Seven strictly correlated electrons in a dome-shaped cloud

In continuous three-dimensional space, seven electrons have a density ρ ∝ (1 − r²/4)^(3/2) for r < 2. Pairs at distance d repel with w = 1/d. V is the least mean repulsion of any plan, a joint distribution of the 7 positions with density ρ.

Bounds on V and on integrals are rounded outwards (lower ones down, upper ones up), and percentages come from the printed numbers unless stated otherwise. The tangent's constant term is rounded down.

For a closed-form bound, project each position stereographically to a unit vector X in four dimensions, with r = 1.1 on the equator. Then 1/d = cc′/|X − X′| for c² = 2.2/(1.21 + r²). By its tangent in |X − X′|² near 1.55², 1/|X − X′| is at least 0.6991 + 0.2685 X·X′. The pair sums are squares of Σc and ΣcX less self-terms, and a mean square is at least the squared mean. With ∫ρc ≥ 6.563, ∫ρc² ≤ 6.326 and |∫ρcX| ≥ 0.32, this gives V ≥ ½[0.6991(6.563² − 6.326) + 0.2685(0.32² − 6.326)] ≥ 12.0.

Upper bounds. The mean number N(r) within r is 1, 2, … at r = 0.725, 0.941, 1.11, 1.26, 1.42, 1.59. Cut ρ into 1400 thin shells of equal weight, deal them into 200 equally likely configurations, optimize each one's angles and rotate it at random. Placing electrons at N(r) = t, 1 + t, 2 + t, … for 0 < t < 1 gives V ≤ 12.3989, the zigzag t, 2 − t, 2 + t, 4 − t, 4 + t, … gives 12.3577, and annealing the deal gives 12.3496 (4 s).

Lower bounds. Suppose w ≥ g = u(r) + u(r′) + Σ_{l≤L} K_l(r, r′) P_l(cos θ) at all radii and mutual angles θ, where each kernel K_l is positive semidefinite. Summed over all pairs and self-pairs, its term is a sum of squared multipole moments, which average at least those of ρ (zero for l > 0). So V ≥ 6∫ρu + ½∬ρρK₀ − ½Σ∫ρK_l(r, r). A semidefinite program finds g in 18 radial splines, and interval arithmetic checks it everywhere, lowering it slightly where needed. Gaps to the best plan are relative to its repulsion:
L | unknowns | V ≥ | gap | time | g at r = r′ = 1.2
0 | 171 | 9.4757 | 23% | 5 s | 0.417
1 | 342 | 12.0184 | 2.7% | 7 s | 0.584 + 0.233 cos θ
2 | 513 | 12.3229 | 0.22% | 6 s | 0.632 + 0.302 cos θ + 0.086 P₂
3 | 684 | 12.3395 | 0.082% | 9 s | 0.651 + 0.336 cos θ + 0.125 P₂ + 0.024 P₃
4 | 855 | no gain | 0.082% | 8 s | 0.652 + 0.336 cos θ + 0.125 P₂ + 0.024 P₃
Terms of g under 0.0005 in size are left out.

So 12.3395 ≤ V ≤ 12.3496. What follows is uncertified. In the best plan, multipole fluctuations account for 2% of the unrounded gap (l = 0), 28% (l = 1), 7% (l = 2) and 17% (l = 3). The rest is any other l, w − g on the plan's pairs, and discretization.

The bound's derivative approximates the Kantorovich potential v = δV/δρ; a trap −v would balance the repulsion. The last three columns are averages over the best plan, for an electron at r and for the count within r:
r | N(r) | ρ | v − v(1.8) | r² × outward force | distance to nearest neighbour | count's variance
0.41 | 0.20 | 0.67 | 2.08 | 0.17 | 1.3 | 0.16
0.6 | 0.59 | 0.62 | 1.85 | 0.47 | 1.3 | 0.24
0.79 | 1.26 | 0.55 | 1.57 | 1.05 | 1.2 | 0.27
0.92 | 1.89 | 0.50 | 1.35 | 1.45 | 1.3 | 0.66
1 | 2.33 | 0.46 | 1.22 | 1.70 | 1.3 | 0.65
1.1 | 2.94 | 0.41 | 1.05 | 2.02 | 1.3 | 0.48
1.2 | 3.58 | 0.36 | 0.881 | 2.34 | 1.4 | 0.28
1.3 | 4.24 | 0.31 | 0.718 | 2.67 | 1.4 | 0.31
1.4 | 4.90 | 0.26 | 0.560 | 3.01 | 1.4 | 0.55
1.5 | 5.51 | 0.21 | 0.410 | 3.33 | 1.4 | 0.50
1.7 | 6.48 | 0.10 | 0.129 | 3.86 | 1.5 | 0.25
1.8 | 6.79 | 0.059 | 0 | 4.11 | 1.6 | 0.17

How closely the rounded series for g follow w at r = r′ = 1.2 (rounded and not yet lowered, they can slightly exceed it):
θ | w | L = 1 | L = 2 | L = 4
15° | 3.192 | 0.809 | 1.001 | 1.108
30° | 1.610 | 0.786 | 0.947 | 1.029
45° | 1.089 | 0.749 | 0.867 | 0.917
60° | 0.833 | 0.701 | 0.772 | 0.794
75° | 0.684 | 0.644 | 0.676 | 0.681
90° | 0.589 | 0.584 | 0.589 | 0.590
105° | 0.525 | 0.524 | 0.519 | 0.523
120° | 0.481 | 0.468 | 0.470 | 0.479
150° | 0.431 | 0.382 | 0.424 | 0.431
180° | 0.417 | 0.351 | 0.416 | 0.417

Each program's dual is a relaxed pair distribution. In any plan 7 + 2⟨Σ_{i<j} P_l(cos θ)⟩ is a mean square, but these distributions need to keep it nonnegative only for l ≤ L:
l | L = 1 | L = 2 | L = 4 | plan
1 | 0.1 | 0.1 | 0.2 | 0.2
2 | −11 | 0.2 | 0.3 | 0.3
3 | 16 | −4 | 0.4 | 0.7
4 | 17 | 26 | 19 | 16
5 | −2.3 | 0.9 | 4 | 6
6 | 1.9 | 9 | 8 | 6

Some of the plan's configurations, as radii and angles from the outermost, with their repulsion before rounding:
1.5 at 0°, 1.5 at 99°, 1.5 at 98°, 1.1 at 86°, 1.1 at 86°, 1.1 at 172°, 0.33 at 59°: repulsion 12.4
1.6 at 0°, 1.6 at 110°, 1.4 at 99°, 1.1 at 86°, 0.98 at 80°, 0.96 at 168°, 0.48 at 58°: repulsion 12.4
1.7 at 0°, 1.6 at 118°, 1.4 at 99°, 1.2 at 86°, 0.94 at 75°, 0.85 at 165°, 0.57 at 57°: repulsion 12.3
1.8 at 0°, 1.6 at 127°, 1.3 at 93°, 1.2 at 91°, 0.90 at 159°, 0.80 at 69°, 0.64 at 61°: repulsion 12.3
1.9 at 0°, 1.3 at 135°, 1.3 at 105°, 1.2 at 141°, 1.0 at 82°, 0.73 at 65°, 0.70 at 64°: repulsion 12.4